Delsarte–Yudin and Cohn–Woo three-point bounds for 15 axes on ℝP² with the Riesz repulsion 1/r⁴

N = 15 undirected axes in ℝ³ act as classical particles. Two at an angle θ have the distance r = sin θ. The energy E sums 1/r⁴ over all 105 pairs, and E₀ is its minimum.

Bounds are rounded outwards (lower ones down, upper ones up) after allowing for numerical error, which can move even a round value. The percentages that pairs and triples leave or close come from the printed bounds, and shares of the slack are rounded so that they add up.

With t = cos²θ, a pair has f(t) = 1/(1 − t)². The zonal polynomials of ℝP² are P₁ = (3t − 1)/2, P₂ = (35t² − 30t + 3)/8, P₃ = (231t³ − 315t² + 105t − 5)/16, P₄ = (6435t⁴ − 12012t³ + 6930t² − 1260t + 35)/128, … By the addition theorem, each structure factor S_k = 1 + (2/15) Σ_pairs P_k(t) is a sum of squares. For h = Σ c_k P_k,
E = 112.5 c₀ − 7.5 h(1) + Σ_pairs (f − h) + 7.5 Σ_(k≥1) c_k S_k,
so E₀ ≥ 112.5 c₀ − 7.5 h(1) if h ≤ f and c₁, c₂, … ≥ 0.

Where should h touch f? The uniform moments are ⟨t^j⟩ = 1/3, 1/5, 1/7, 1/9, … If S₁ to S_m vanished, a particle's 14 partners would have Σ t^j = 15⟨t^j⟩ − 1 = 4, 2, 8/7, 2/3, … up to j = m. Rule m, the Gauss or Radau quadrature for these sums, puts w partners at each root t of a polynomial. As f's derivatives are nonnegative, its Hermite interpolant there is an h ≤ f. Each has c_k ≥ 0, and proves E₀ ≥ 7.5 Σ w f. The last column is the rule's own 1 + Σ w P_(m+1)(t), which no real configuration can make negative. All entries are calculated from the unrounded t and w.
m | polynomial | t (w) | f(t) | lower bound | S_(m+1)
1 | 7t − 2 | 2/7 (14) | 1.960 | 205 | −3.8
2 | t(2t − 1) | 0 (6), 1/2 (8) | 1.000, 4.000 | 284.9 | −2.1
3 | 21t² − 14t + 1 | 0.081 (8.32), 0.585 (5.68) | 1.185, 5.815 | 321.56 | 0
The rule for m = 4 is the same. Rule 3 has S₅ = 4.8, S₆ = −0.85, S₇ = 0.40, S₈ = 0.77, S₉ = 1.3. Imposing S_k ≥ 0 up to k = 16 gives 323.48.

For an explicit h of degree 3, round the nodes to 0.1, 0.1, 0.6, 0.6 (doubled where h is tangent). Calculated unrounded and shown to 4 decimals, f's divided differences are
order 0: 1.2346, 1.2346, 6.25, 6.25
order 1: 2.7435, 10.0309, 31.25
order 2: 14.5748, 42.4383
order 3: 55.727
h = 1.2346 + 2.7435(t − 0.1) + 14.5748(t − 0.1)² + 55.727(t − 0.1)²(t − 0.6)
= 0.7716 + 7.073t − 30.0069t² + 55.727t³
= 5.0889 + 14.1053 P₁ + 10.5108 P₂ + 3.8599 P₃.
Here f − h = (t − 0.1)²(t − 0.6)² f⁽⁴⁾(ξ)/24 ≥ 0, h(1) = 33.565 and E₀ ≥ 320.7.

Could real particles follow rule 3? Call its shells A, B. The polynomials ℓ_a = Σ ℓ_ak P_k that are 1 on shell a and 0 on the others are 0.5 − 1.3229 P₁, 0.5 + 1.3229 P₁. Sums of their products would be uniform averages, so a pair in shell c, at t, would carry 15 Σ ℓ_ak ℓ_bk P_k(t)/n_k − ℓ_a(1)δ_bc − ℓ_b(1)δ_ac triangles with the other sides a and b, where n_k = 1, 5 counts harmonics. The table uses the unrounded t and ℓ.
ab on c | Gram determinant (best signs) | count
AA on A | 0.802 | 3.411
AB on A | 0.376 | 3.911
BB on A | 0.082 | 1.766
AA on B | 0.376 | 5.734
AB on B | 0.082 | 2.589
BB on B | 0.14 | 2.089
The counts aren't all integers.

For three distinct particles x, y, z let u = x·y, v = x·z, p = y·z − uv and q = (1 − u²)(1 − v²). The zonal polynomials of the azimuths about x become Q₀ = 1, Q₁ = p, Q₂ = 2p² − q, Q₃ = 4p³ − 3pq, Q₄ = 8p⁴ − 8p²q + q², Q₅ = 16p⁵ − 20p³q + 5pq², … Averaged over triples, for i, j of the parity of k, M_k[i, j] = 13⟨u^i v^j Q_k⟩ + ⟨u^(i+j) (1 − u²)^k⟩ is positive semidefinite, by the same addition theorem, and the Gram determinant requires q ≥ p². A semidefinite program adds this up to total degree D, and interval arithmetic verifies its bound.
D | moments | nearest shells t (w) with w > 0.06, uncertified | lower bound | seconds
12 | 33 | 0.05 (4.9), 0.14 (3.6), 0.59 (5.5) | no gain | 0.6
16 | 63 | 0 (0.3), 0.06 (5.3), 0.15 (2.9), 0.54 (0.1), 0.59 (5.3) | 323.61 | 0.8
20 | 107 | 2×10⁻⁵ (0.2), 0.05 (4.7), 0.15 (3.5), 0.37 (0.3), 0.6 (5.2) | 325.62 | 6.1
24 | 168 | …, 0.05 (3.2), 0.12 (4), 0.28 (0.8), 0.48 (0.3), 0.6 (4.9) | 326.71 | 34

The best of 1000 numerical descents has, numerically, the point group D3d, 4 kinds of site (6 + 3 + 3 + 3) and the Delaunay coordinations 5 (×6), 6 (×9), with t from 0.003 to 0.635. Its verified energy gives 326.71 ≤ E₀ ≤ 329.03. Pairs alone leave 1.7% of the upper bound. Triples close 0% of that at D = 12, 2.3% at D = 16, 38.6% at D = 20 and 58.2% at D = 24, leaving 0.71%.

At D = 20 the gain over pairs (uncertified) falls to 91% without M₀, 53% without M₁, 55% without M₂, 56% without M₃, 67% without M₄ and 66% without M₅. It stays above 95% without q ≥ p². These tests don't cover the other constraints. At D = 24, S₁ to S₇ are 0.0011, 0.0023, 0.019, 0.34, 3.7, 0.37, 0.054 in the relaxed optimum and 1.6×10⁻⁵, 0.0085, 0.040, 0.31, 3.7, 0.20, 0.10 in the trial. On the trial, the certificate's slack comes from M₅ (25%), penalized triangles (19%), M₁ (12%), M₄ (11%), M₀ (10%), M₂ (8%), M₆ (7%) and smaller terms (8%). No pair's slack can exceed the gap, so interval bounds on it show that a ground state has every r ≥ 0.38.